Handy–Bessis bounds for the potential −0.8x³ + 0.6x² − 1.6x on 0 < x < 2

A particle is held in 0 < x < 2 by hard walls, where ψ = 0. It has H = ½p² + V, with V = −0.8x³ + 0.6x² − 1.6x and ħ = m = 1. Bound the lowest level, E₀.

Bounds, including derived ones, are rounded outwards (lower ones down, upper ones up). Widths and widening factors come from the printed numbers.

The lowest state has no node, so μₜ = ∫xᵗψ dx are the moments of a positive measure. For a test function h, (H − E)h = R with
  R = −0.5h″ + (−0.8x³ + 0.6x² − 1.6x − E)h.
At E = E₀, ∫Rψ dx = −σ₋h(0) − σ₊h(2), where σ₋ = 0.5|ψ′| at x = 0 and σ₊ = 0.5|ψ′| at x = 2. Taking h = xᵗ gives
  −0.8μₜ₊₃ + 0.6μₜ₊₂ − 1.6μₜ₊₁ − Eμₜ − 0.5t(t − 1)μₜ₋₂ + σ₋δₜ₀ + σ₊·2ᵗ = 0
With μ₀ = 1, in terms of E, μ₁, μ₂, μ₃ and μ₄,
  σ₊ = 0.5Eμ₁ + 0.8μ₂ − 0.3μ₃ + 0.4μ₄
  σ₋ = E + 1.6μ₁ − 0.5Eμ₁ − 1.4μ₂ + 1.1μ₃ − 0.4μ₄
  μ₅ = −1.25 + 2.5Eμ₁ + 4μ₂ − 1.25Eμ₂ − 3.5μ₃ + 2.75μ₄
  μ₆ = (−15 − 60μ₁ + 110Eμ₁ + 176μ₂ − 15Eμ₂ − 90μ₃ − 20Eμ₃ + 65μ₄)/16

Their Hankel matrix must be positive, also when weighted by 2x − x². For instance,
  μ₃μ₅ − μ₄² = −1.25μ₃ + 2.5Eμ₁μ₃ + 4μ₂μ₃ − 1.25Eμ₂μ₃ − 3.5μ₃² + 2.75μ₃μ₄ − μ₄² ≥ 0
Where that fails, some h has R > 0 and is not negative at a wall, which the integral above forbids at E₀. At E = −2.3,
  h = −x³ + 2x² − 0.6x + 1.3
  h″ = −6x + 4
  R = 0.8x⁶ − 2.2x⁵ + 3.28x⁴ − 6.9x³ + 6.34x² − 0.46x + 0.99
R is positive for 0 < x < 2, with minimum 0.044 at x ≈ 1.64. As h > 0 too, the local energy E + R/h exceeds E, and E₀ > −2.3 (Barta).
At E = −1.19,
  h = x⁷ − 5x⁶ + 9.2x⁵ − 10.5x⁴ + 7.6x³ − 1.8x² + 6x + 0.004
  h″ = 42x⁵ − 150x⁴ + 184x³ − 126x² + 45.6x − 3.6
  R = −0.8x¹⁰ + 4.6x⁹ − 11.96x⁸ + 23.11x⁷ − 33.05x⁶ + 12.748x⁵ + 44.465x⁴ − 76.4792x³ + 51.2604x² − 15.6664x + 1.80476
R is positive for 0 < x < 2, with minimum 0.0070 at x ≈ 0.366. Also h > 0, so E₀ > −1.19.
At E = −0.4,
  h = −x⁵ + 4x⁴ − 3x³ − x² − 2x + 0.04
  h″ = −20x³ + 48x² − 18x − 2
  R = 0.8x⁸ − 3.8x⁷ + 6.4x⁶ − 7.8x⁵ + 7.4x⁴ + 9.168x³ − 21.176x² + 8.136x + 1.016
R is positive for 0 < x < 2, with minimum 0.046 at x ≈ 0.905. Here h(0) = 0.04 and h(2) = 0.04, and h changes sign at x ≈ 0.0198 and just inside the wall. Kept only where h < 0, so that hR < 0, the test function is a trial state of energy below E, so E₀ < −0.4.
At E = −1.15,
  h = −x⁷ + 4.7x⁶ − 7.6x⁵ + 7.28x⁴ − 4.2x³ − 0.2x² − 5.85x + 0.021
  h″ = −42x⁵ + 141x⁴ − 152x³ + 87.36x² − 25.2x − 0.4
  R = 0.8x¹⁰ − 4.36x⁹ + 10.5x⁸ − 19.054x⁷ + 25.293x⁶ − 1.748x⁵ − 50.848x⁴ + 67.9632x³ − 34.5374x² + 5.8389x + 0.22415
R is positive for 0 < x < 2, with minimum 0.0025 at x ≈ 1.23. Here h(0) = 0.021 and h(2) = 0.001, and h changes sign at x ≈ 0.00359 and just inside the wall, so E₀ < −1.15.
The table has the best bounds found as more moments are used, each with an exactly checked h. Diagonalization guides the search for E. The interval's width is relative to the first excitation energy, E₁ − E₀ ≈ 3.89.

moments up to | matrix size | E₀ | width | seconds
x⁴ | 3 | ≥ −7.3 | — | 0.03
x⁶ | 4 | ≥ −2.0 | — | 0.04
x⁸ | 5 | [−1.43, −0.5] | 0.24 | 0.05
x¹⁰ | 6 | [−1.186, −1.154] | 0.0082 | 0.06
x¹² | 7 | [−1.173, −1.1622] | 0.0028 | 0.07
x¹⁴ | 8 | [−1.16626, −1.16606] | 5.1×10⁻⁵ | 0.08
x¹⁶ | 9 | [−1.166206, −1.166153] | 1.4×10⁻⁵ | 0.1
x²⁰ | 11 | [−1.16618436, −1.16618422] | 3.6×10⁻⁸ | 0.1

With moments up to x¹⁰: leaving out the matrix weighted by 2x − x² widens the interval to [−1.57, −1.08], by a factor of 15.

E₀ is concave in the coefficient of x³ in V, with slope ⟨x³⟩. The same method gives E₀ ≥ −1.3949762 at −0.9 and E₀ ≥ −0.9476353 at −0.7. The chords to E₀ ≤ −1.16618422 at −0.8 put ⟨x³⟩ in [2.18, 2.29], and diagonalization gives 2.24.

Let E* be the lowest level for V = −0.8x³ + 0.3x² − 1.6x. With test functions h,
  R = −0.5h″ + (−0.8x³ + 0.3x² − 1.6x − E)h
  −0.8μₜ₊₃ + 0.3μₜ₊₂ − 1.6μₜ₊₁ − Eμₜ − 0.5t(t − 1)μₜ₋₂ + σ₋δₜ₀ + σ₊·2ᵗ = 0
  σ₊ = 0.5Eμ₁ + 0.8μ₂ − 0.15μ₃ + 0.4μ₄
  σ₋ = E + 1.6μ₁ − 0.5Eμ₁ − 1.1μ₂ + 0.95μ₃ − 0.4μ₄
  μ₅ = −1.25 + 2.5Eμ₁ + 4μ₂ − 1.25Eμ₂ − 2.75μ₃ + 2.375μ₄
At E = −1.7,
  h = x⁷ − 5x⁶ + 8.8x⁵ − 8.8x⁴ + 6x³ − 1.15x² + 3.9x + 0.01
  h″ = 42x⁵ − 150x⁴ + 176x³ − 105.6x² + 36x − 2.3
  R = −0.8x¹⁰ + 4.3x⁹ − 10.14x⁸ + 19.38x⁷ − 30.02x⁶ + 10.76x⁵ + 46.975x⁴ − 74.798x³ + 44.608x² − 11.386x + 1.167
R is positive for 0 < x < 2, with minimum 0.0070 at x ≈ 1.52. Also h > 0, so E* > −1.7.
At E = −1.64,
  h = −x⁷ + 5x⁶ − 8.74x⁵ + 8.1x⁴ − 4.3x³ − 0.385x² − 2.99x + 0.001
  h″ = −42x⁵ + 150x⁴ − 174.8x³ + 97.2x² − 25.8x − 0.77
  R = 0.8x¹⁰ − 4.3x⁹ + 10.092x⁸ − 18.742x⁷ + 28.054x⁶ − 7.2756x⁵ − 52.5595x⁴ + 80.0662x³ − 44.4471x² + 7.9948x + 0.38664
R is positive for 0 < x < 2, with minimum 0.0012 at x ≈ 1.28. Here h(0) = 0.001 and h(2) = 0.001, and h changes sign at x ≈ 3.34×10⁻⁴ and just inside the wall, so E* < −1.64.
Moments up to x²⁰ put E* in [−1.66254679, −1.66254653], and E* − E₀ in [−0.49636257, −0.49636217].